Extended Bose–Hubbard model on the pyrochlore lattice at filling 1/2

Each site of the infinite pyrochlore lattice (corner-sharing tetrahedra) holds any number of bosons, n = b†b. A site has 6 neighbours.
H = −Σ_⟨ij⟩ K_ij + Σ_⟨ij⟩ n_i n_j + Σ u_i, with K_ij = b_i†b_j + h.c. and u = (5/2)n(n − 1).
Bound e, the lowest energy per site at mean density ⟨n⟩ = 1/2.

Bounds and percentage ranges are rounded outwards (lower ends down, upper ends up). Gaps and other percentages come from the printed numbers.

Anderson's bound writes H as a sum of overlapping cluster Hamiltonians h, each at least its lowest level. A chemical potential handles the density: replacing u by v = u + n shifts e by 0.5. Each h conserves N = Σ n, so small N can be diagonalized (levels at or near the minimum are rounded down, to certified floors). For the tail of large N, h is bounded by a sum of one-site floors, since ±K_ij ≤ n_i + n_j, and n_i n_j ≥ 0.
A bond has h = −K₁₂ + n₁n₂ + (1/6)(v₁ + v₂). On |1, 1⟩, |2, 0⟩ (symmetrized) it is [4/3, −2; −2, 7/6]. For N = 0…5 the lowest levels are 0, −0.8334, −0.752, 0.245, 2.155, 4.98. For whole n the floor is (5/12)n² − 1.25n ≥ n − 3 on each end, so h ≥ N − 6, which is at least 0 from N = 6 on. So e ≥ −0.5 + 3 × (−0.8334) ≥ −3.001.

For the star of bonds around a site, let h be 0.62u + 0.81n at the centre, plus the mean of 0.38u + 0.78n − 3K + 3n n_centre over its 6 neighbours. For N = 0…6 the lowest levels are 0, −0.801, −1.144, −1.2775, −1.2767, −1.175, −0.992, and none is below −0.736 from there to N = 22. For whole n the floor is 1.55n² − 3.74n ≥ 0.6n − 2.79 on the centre and (19/120)n² − (317/600)n ≥ 0.6n − 1.98 on each of 6 tips, so h ≥ 0.6N − 14.67, which is at least −0.87 from N = 23 on. The stars add up to H with u replaced by u + 1.59n, so e ≥ −0.795 − 1.2775 ≥ −2.073.

Trial states bound e from above. The best Gutzwiller product of one-site states that was found has probabilities P(0), P(1), … ≈ 0.566, 0.371, 0.059, 0.004, <0.001, … with |⟨b⟩| = 0.69. From its unrounded amplitudes, on-site energy 0.3501, neighbours' interaction 0.75 and hopping −2.8876 give e ≤ −1.787. Products of clusters of 2 sites, holding 1/6 of the bonds, give −1.802. Those of 3 sites, holding 1/3 of the bonds, give −1.820. Those of 4 sites, holding 1/2 of the bonds, give −1.842.

In the table, a cluster's bonds first have equal weights within a class, each with its share of its ends. Then each u, n, K_ij and n_i n_j gets its own weight. The chemical potential is optimized for every entry. Sectors up to the listed N are certified one by one, on symmetric states, which hold the lowest level by Perron–Frobenius. A star's rim is the bonds among its tips. A 4-clique is four mutually bonded sites. Gaps from the reweighted bounds to −1.842 are relative to T = 2.87, the size of the hopping energy in the cluster product.
clusters | sites | N ≤ | states in the largest sector | e ≥ (equal) | e ≥ (reweighted) | gap | seconds
bonds | 2 | 24 | 13 | −3.001 | −3.001 | 40% | 0.07
triangles | 3 | 10 | 14 | −2.397 | −2.397 | 19% | 0.04
4-cliques | 4 | 12 | 34 | −2.337 | −2.337 | 17% | 0.06
stars | 7 | 26 | 4542 | −2.085 | −2.073 | 8.0% | 2
stars with their rims | 7 | 21 | 7981 | −2.131 | −2.071 | 8.0% | 4

Once averaged over the lattice's symmetries, a state has the same ⟨n⟩, ⟨u⟩ and ⟨K⟩ throughout each class, and reweighting exploits that. The optimum of the equally weighted stars with their rims has these uncertified averages:
part | averages | its best share of the class's u or K
α: 1 site of degree 6 | ⟨n⟩ = 0.48, ⟨u⟩ = 0.296 | 0.60
β: 6 sites of degree 3 | ⟨n⟩ = 0.51, ⟨u⟩ = 0.275 | 0.40
6 bonds α–β | ⟨K⟩ = 0.94 | 1.00
6 bonds β–β | ⟨K⟩ = 1.00 | <0.01
After reweighting, ⟨u⟩ = 0.296 to 0.298 on sites and ⟨K⟩ = 0.98 on bonds. Leaving the weights of n, of u or of the bonds unoptimized gives −2.074, −2.095 or −2.129. With all weights free, also making equivalent sites agree on every P(n) up to n = 4 adds nothing visible. Thus −2.071 ≤ e ≤ −1.842, and the Gutzwiller bound is too high by 1.9% to 9.9% of T.

With the hopping scaled by s, using reweighted stars:
s | e ≥ | Gutzwiller e ≤ | its largest |⟨b⟩|
1/4 | −0.084 | 0.262 | 0.63
1/2 | −0.628 | −0.378 | 0.67
3/4 | −1.343 | −1.072 | 0.69
5/4 | −2.809 | −2.513 | 0.70
3/2 | −3.549 | −3.246 | 0.70
2 | −5.036 | −4.722 | 0.70
As e is concave in s, the true hopping energy at s = 1 is at least (−5.036 + 1.842)/1 = −3.194 and at most (−1.842 + 0.628)/0.5 = −2.428.